Temple's bound as a function of the coupling for a sextic potential in four dimensions

(a) A particle in four dimensions has H = −∇² + V with V = 4r² + gP and P = r⁶ − 4r⁴ (ħ²/2m = 1). E₀ is its lowest energy. Enclose E₀ by explicit functions of a small g ≥ 0.
(b) As in (a), with P = r⁶ − r⁴.

Bounds are rounded outwards (lower ones down, upper ones up). Percentage gaps come from the rounded numbers as printed.

(a) The ground state has no node, so work among radial states. Here ∇²ψ = ψ″ + 3ψ′/r, with weight r³.

At g = 0, φ = e^(−r²) has energy 8 and the next level is 16. As
  P + 19/2 = r⁶ − 4r⁴ + 19/2 = (r² − 8/3)²(r² + 4/3) + 1/54 ≥ 0
the next level stays at or above 16 − 19g/2. Averaging over the normalized φ², ⟨rⁿ⁺²⟩/⟨rⁿ⟩ = (n + 4)/4, so ⟨r²⟩ = 1, ⟨r⁴⟩ = 3/2, ⟨r⁶⟩ = 3, ⟨r⁸⟩ = 15/2, ⟨r¹⁰⟩ = 45/2, ⟨r¹²⟩ = 315/4, ⟨r¹⁴⟩ = 315, ⟨r¹⁶⟩ = 2835/2, ⟨r¹⁸⟩ = 14175/2, ⟨r²⁰⟩ = 155925/4, ⟨r²²⟩ = 467775/2 and ⟨r²⁴⟩ = 6081075/4. Then
  ⟨P⟩ = ⟨r⁶ − 4r⁴⟩ = 3 − 6 = −3
  ⟨P²⟩ = ⟨r¹² − 8r¹⁰ + 16r⁸⟩ = 315/4 − 180 + 120 = 75/4
so for g < 16/13, Temple's inequality puts E₀ between η = 8 − 3g and η − (39/4)g²/(8 − 13g/2).

The state ψ = (1 + gh)φ with h = −r⁶/24 + r⁴/8 + 3r²/8 − 7/16 has ⟨h⟩ = 0 and cancels the first order, leaving (H − η)ψ = g²Rφ with R = (P + 3)h = −r¹²/24 + 7r¹⁰/24 − r⁸/8 − 33r⁶/16 + 17r⁴/8 + 9r²/8 − 21/16. Here
  ⟨h²⟩ = ⟨r¹²/576 − r¹⁰/96 − r⁸/64 + 25r⁶/192 + r⁴/32 − 21r²/64 + 49/256⟩ = 35/256 − 15/64 − 15/128 + 25/64 + 3/64 − 21/64 + 49/256 = 11/128
  ⟨R⟩ = ⟨−r¹²/24 + 7r¹⁰/24 − r⁸/8 − 33r⁶/16 + 17r⁴/8 + 9r²/8 − 21/16⟩ = −105/32 + 105/16 − 15/16 − 99/16 + 51/16 + 9/8 − 21/16 = −27/32
  ⟨hR⟩ = ⟨r¹⁸/576 − 5r¹⁶/288 + 5r¹⁴/192 + 19r¹²/96 − 25r¹⁰/48 − r⁸/2 + 485r⁶/256 − 43r⁴/64 − 63r²/64 + 147/256⟩ = 1575/128 − 1575/64 + 525/64 + 1995/128 − 375/32 − 15/4 + 1455/256 − 129/128 − 63/64 + 147/256 = 9/32
  ⟨R²⟩ = ⟨r²⁴/576 − 7r²²/288 + 55r²⁰/576 + 19r¹⁸/192 − 131r¹⁶/96 + 319r¹⁴/192 + 1149r¹²/256 − 157r¹⁰/16 + 13r⁸/64 + 1305r⁶/128 − 69r⁴/16 − 189r²/64 + 441/256⟩ = 675675/256 − 363825/64 + 952875/256 + 89775/128 − 123795/64 + 33495/64 + 361935/1024 − 7065/32 + 195/128 + 3915/128 − 207/32 − 189/64 + 441/256 = 127251/1024
So the squared norm is N = 1 + 11g²/128, and the form of H − η is q = 9g³/32 − 27g²/32. With Δ = 8 − 13g/2, Temple's inequality reads (Δq − g⁴⟨R²⟩)/(ΔN − q) ≤ E₀ − η ≤ q/N while ΔN > q, that is
  (−27g²/4 + 495g³/64 − 129123g⁴/1024)/(8 − 13g/2 + 49g²/32 − 215g³/256) ≤ E₀ − η ≤ (9g³/32 − 27g²/32)/(1 + 11g²/128)
Both sides start with the second-order term −27g²/32.

The earlier formula gives the better lower bound at g = 1/4. At three couplings, the best bounds on E₀ and their gap as a share of the second-order term are
g | lower | upper | numerical (uncertified) | size of that term | gap
1/22 | 7.861851 | 7.861920 | 7.861908 | 0.00174 | 4.0%
1/9 | 7.65406 | 7.65665 | 7.65635 | 0.0104 | 25%
1/4 | 7.154 | 7.202 | 7.197 | 0.0527 | 91%

(b) At g = 0, φ = e^(−r²) has energy 8 and the next level is 16. As
  P + 1/6 = r⁶ − r⁴ + 1/6 = (r² − 2/3)²(r² + 1/3) + 1/54 ≥ 0
the next level stays at or above 16 − g/6. Averaging over the normalized φ², ⟨rⁿ⁺²⟩/⟨rⁿ⟩ = (n + 4)/4, so ⟨r²⟩ = 1, ⟨r⁴⟩ = 3/2, ⟨r⁶⟩ = 3, ⟨r⁸⟩ = 15/2, ⟨r¹⁰⟩ = 45/2, ⟨r¹²⟩ = 315/4, ⟨r¹⁴⟩ = 315, ⟨r¹⁶⟩ = 2835/2, ⟨r¹⁸⟩ = 14175/2, ⟨r²⁰⟩ = 155925/4, ⟨r²²⟩ = 467775/2 and ⟨r²⁴⟩ = 6081075/4. Then
  ⟨P⟩ = ⟨r⁶ − r⁴⟩ = 3 − 3/2 = 3/2
  ⟨P²⟩ = ⟨r¹² − 2r¹⁰ + r⁸⟩ = 315/4 − 45 + 15/2 = 165/4
so for g < 24/5, Temple's inequality puts E₀ between η = 8 + 3g/2 and η − 39g²/(8 − 5g/3).

The state ψ = (1 + gh)φ with h = −r⁶/24 − r⁴/16 − 3r²/16 + 13/32 has ⟨h⟩ = 0 and cancels the first order, leaving (H − η)ψ = g²Rφ with R = (P − 3/2)h = −r¹²/24 − r¹⁰/48 − r⁸/8 + 21r⁶/32 − 5r⁴/16 + 9r²/32 − 39/64. Here
  ⟨h²⟩ = ⟨r¹²/576 + r¹⁰/192 + 5r⁸/256 − r⁶/96 − r⁴/64 − 39r²/256 + 169/1024⟩ = 35/256 + 15/128 + 75/512 − 1/32 − 3/128 − 39/256 + 169/1024 = 367/1024
  ⟨R⟩ = ⟨−r¹²/24 − r¹⁰/48 − r⁸/8 + 21r⁶/32 − 5r⁴/16 + 9r²/32 − 39/64⟩ = −105/32 − 15/32 − 15/16 + 63/32 − 15/32 + 9/32 − 39/64 = −225/64
  ⟨hR⟩ = ⟨r¹⁸/576 + r¹⁶/288 + 11r¹⁴/768 − 25r¹²/768 − 5r¹⁰/384 − 85r⁸/512 + 341r⁶/1024 − 145r⁴/1024 + 117r²/512 − 507/2048⟩ = 1575/128 + 315/64 + 1155/256 − 2625/1024 − 75/256 − 1275/1024 + 1023/1024 − 435/2048 + 117/512 − 507/2048 = 9423/512
  ⟨R²⟩ = ⟨r²⁴/576 + r²²/576 + 25r²⁰/2304 − 19r¹⁸/384 + 11r¹⁶/768 − 67r¹⁴/384 + 561r¹²/1024 − 233r¹⁰/512 + 317r⁸/512 − 999r⁶/1024 + 471r⁴/1024 − 351r²/1024 + 1521/4096⟩ = 675675/256 + 51975/128 + 433125/1024 − 89775/256 + 10395/512 − 7035/128 + 176715/4096 − 10485/1024 + 4755/1024 − 2997/1024 + 1413/2048 − 351/1024 + 1521/4096 = 6386445/2048
So the squared norm is N = 1 + 367g²/1024, and the form of H − η is q = 9423g³/512 − 225g²/64. With Δ = 8 − 5g/3, Temple's inequality reads (Δq − g⁴⟨R²⟩)/(ΔN − q) ≤ E₀ − η ≤ q/N while ΔN > q, that is
  (−225g²/8 + 4899g³/32 − 6449265g⁴/2048)/(8 − 5g/3 + 817g²/128 − 58373g³/3072) ≤ E₀ − η ≤ (9423g³/512 − 225g²/64)/(1 + 367g²/1024)
Both sides start with the second-order term −225g²/64.

The earlier formula gives the better lower bound at g = 1/11. At three couplings, the best bounds on E₀ and their gap as a share of the second-order term are
g | lower | upper | numerical (uncertified) | size of that term | gap
1/54 | 8.026643 | 8.026690 | 8.026674 | 0.00121 | 3.9%
1/22 | 8.06097 | 8.06266 | 8.06220 | 0.00726 | 23%
1/11 | 8.0952 | 8.1212 | 8.1156 | 0.0291 | 89%